Is there a gap in a qubit chain with the moves 0100 ↔ 1000 and 1011 ↔ 1101?

Each site of an infinite chain has the states |0⟩, |1⟩, and H = Σhᵢ, where hᵢ acts on 4 consecutive sites as P₁ + 3P₂ + 2P₃, with orthogonal projectors on
P₁: 3|0100⟩ − 2|1000⟩
P₂: 2|1011⟩ − |1101⟩
P₃: the span of |0111⟩, |1010⟩, |1100⟩
Bound Δ, the infimum of the positive spectrum over all finite defects and domain walls between zero-energy states.

All bounds are rounded outwards (lower ones down, upper ones up). The percentage width comes from the printed bounds, as does the percentage after “at least”, which is rounded down.

The moves conserve the count N(1). Up to period 3, the repeating patterns on which no term acts are 0 and 1.

Upper bounds. H maps a finite defect in such patterns only to other shapes and positions of it, and any positive level among these is at least Δ (z is the Bloch phase per step, tried at ±1). A search of hundreds of defects for low levels gave these examples:
- …111 0 111… only hops, in steps of 1. On it 5H = 25 − 6z − 6z⁻¹. At z = 1 this is 13/5.
- …000 111… cannot move. On it H = 2.
- …000 1 000… only hops, in steps of 1. On it 13H = 13 − 6z − 6z⁻¹. At z = 1 this is 1/13.

On 5 sites, h₁+h₂ splits the strings on which it acts into connected classes:
00100 01000 10000: [[9,−6,0], [−6,13,−6], [0,−6,4]]/13, eigenvalues 0, 7/13, 19/13
00111 (and 7 more with this spectrum): 2
01001 10001: [[9,−6], [−6,4]]/13, eigenvalues 0, 1
01011 01101: [[12,−6], [−6,3]]/5, eigenvalues 0, 3
10100 11000: [[35,−6], [−6,30]]/13, eigenvalues 2, 3
10110 11010: [[12,−6], [−6,13]]/5, characteristic polynomial 5x² − 25x + 24, eigenvalues (25 − √145)/10, (25 + √145)/10
10111 11011 11101: [[22,−6,0], [−6,15,−6], [0,−6,3]]/5, characteristic polynomial 25x³ − 200x² + 369x − 18, eigenvalues 0.0501, 2.78, 5.17

On 7 sites, h₁+h₂+h₃+h₄ has these lowest classes:
0000100 0001000 0010000 0100000 1000000: [[9,−6,0,0,0], [−6,13,−6,0,0], [0,−6,13,−6,0], [0,0,−6,13,−6], [0,0,0,−6,4]]/13, characteristic polynomial x(169x² − 260x + 55)(169x² − 416x + 211), eigenvalues 0, (10 − 3√5)/13, (16 − 3√5)/13, (10 + 3√5)/13, (16 + 3√5)/13
0001001 0010001 0100001 1000001: [[9,−6,0,0], [−6,13,−6,0], [0,−6,13,−6], [0,0,−6,4]]/13, characteristic polynomial x(x − 1)(169x² − 338x + 97), eigenvalues 0, (13 − 6√2)/13, 1, (13 + 6√2)/13
0010010 0100010 1000010 (and 1 more with this spectrum): [[9,−6,0], [−6,13,−6], [0,−6,4]]/13, eigenvalues 0, 7/13, 19/13
0100100 0101000 0110000 1000100 1001000 1010000 1100000: [[18,−6,0,−6,0,0,0], [−6,39,−6,0,0,0,0], [0,−6,30,0,0,0,0], [−6,0,0,13,−6,0,0], [0,0,0,−6,13,−6,0], [0,0,0,0,−6,39,−6], [0,0,0,0,0,−6,30]]/13, eigenvalues 0.375, 1.07, 1.67, 2.11, …
1011111 1101111 1110111 1111011 1111101: [[22,−6,0,0,0], [−6,25,−6,0,0], [0,−6,25,−6,0], [0,0,−6,15,−6], [0,0,0,−6,3]]/5, eigenvalues 0.0536, 2.66, 3.47, 5.09, …

A short certificate, checked exactly, is M = 0.23{h₁,h₂} + 0.56{h₂,h₃} + 0.21{h₃,h₄} + 0.35{h₁,h₃} + 0.65{h₂,h₄} + {h₁,h₄} + ΣᵢΣ_P aᵢ(P) g(P) Pᵢ ≥ 0, where h = Σg(P) P:
projector | g | a₁, a₂, a₃, a₄ | g − Σa
P₁ | 1 | 0.1, 0.35, 0.36, 0.12 | 0.07
P₂ | 3 | −0.5, 1.2, 1.65, 0.58 | 0.07
P₃ | 2 | 0.69, 0.93, 0.24, 0.07 | 0.07
The anticommutators have total weight 1 at each distance up to 3, as in H², and farther terms commute and have products ≥ 0. So the translates of M add up to at most H² − 0.07H, and Δ ≥ 0.07.

Lower bounds. Let εₘ be the least nonzero level of m consecutive terms with open ends. Terms more than 3 apart commute, so their products are ≥ 0, and ‖h‖ ≤ 3. Squaring the block and adding its translates, as Knabe did, then gives Δ ≥ (mεₘ − 3² × 3)/(m − 3), which no length below makes positive. More flexibly, a semidefinite program makes Σᵢⱼhᵢhⱼ/(m − |i − j|) − γΣhᵢ/m + Y⊗1 − 1⊗Y ≥ 0 on the block, where Y acts on the excited states of m − 1 terms, within each class of strings that they connect. Over all translates Y cancels and only distant products are missing, so H² ≥ γH and Δ ≥ γ.
m | largest matrix | εₘ ≥ | in the class of | unknowns in Y | γ | seconds
4 | 7 | 0.0536 | 1011111 | 77 | 0.0769230 | 0.3
5 | 12 | 0.0536 | 10111111 | – | not run | 0.07
6 | 18 | 0.0536 | 101111111 | – | not run | 0.1
7 | 30 | 0.0536 | 1011111111 | – | not run | 0.2
8 | 55 | 0.0536 | 10111111111 | – | not run | 0.3
9 | 88 | 0.0536 | 101111111111 | – | not run | 0.6

What mattered at m = 4. Each version of that inequality is limited by a worst block state (uncertified), whose products at distance 0, 1, … add up to about the best γ, in units of its energy. With Y = 0 it has <1, 2, 51, 47% of its energy on successive terms, whereas Y forces equal shares.
version | % of its energy in the leading parts of h | products by distance | γ
Y = 0 | P₂: 59, P₃: 41 | 2.585, −3.609, 0.391, ≈0 | none
full | P₁: 100 | 1.0000, −0.9231, ≈0, ≈0 | 0.0769230

So 0.0769230 ≤ Δ ≤ 1/13, a width of under 0.001% of the upper bound. The level ε₉ ≤ 0.0537, with ≈0, ≈0, ≈0, ≈0, ≈0, <1, 3, 47, 50% of its energy on successive terms, lies at least 30% below Δ: the ends put it inside the bulk gap.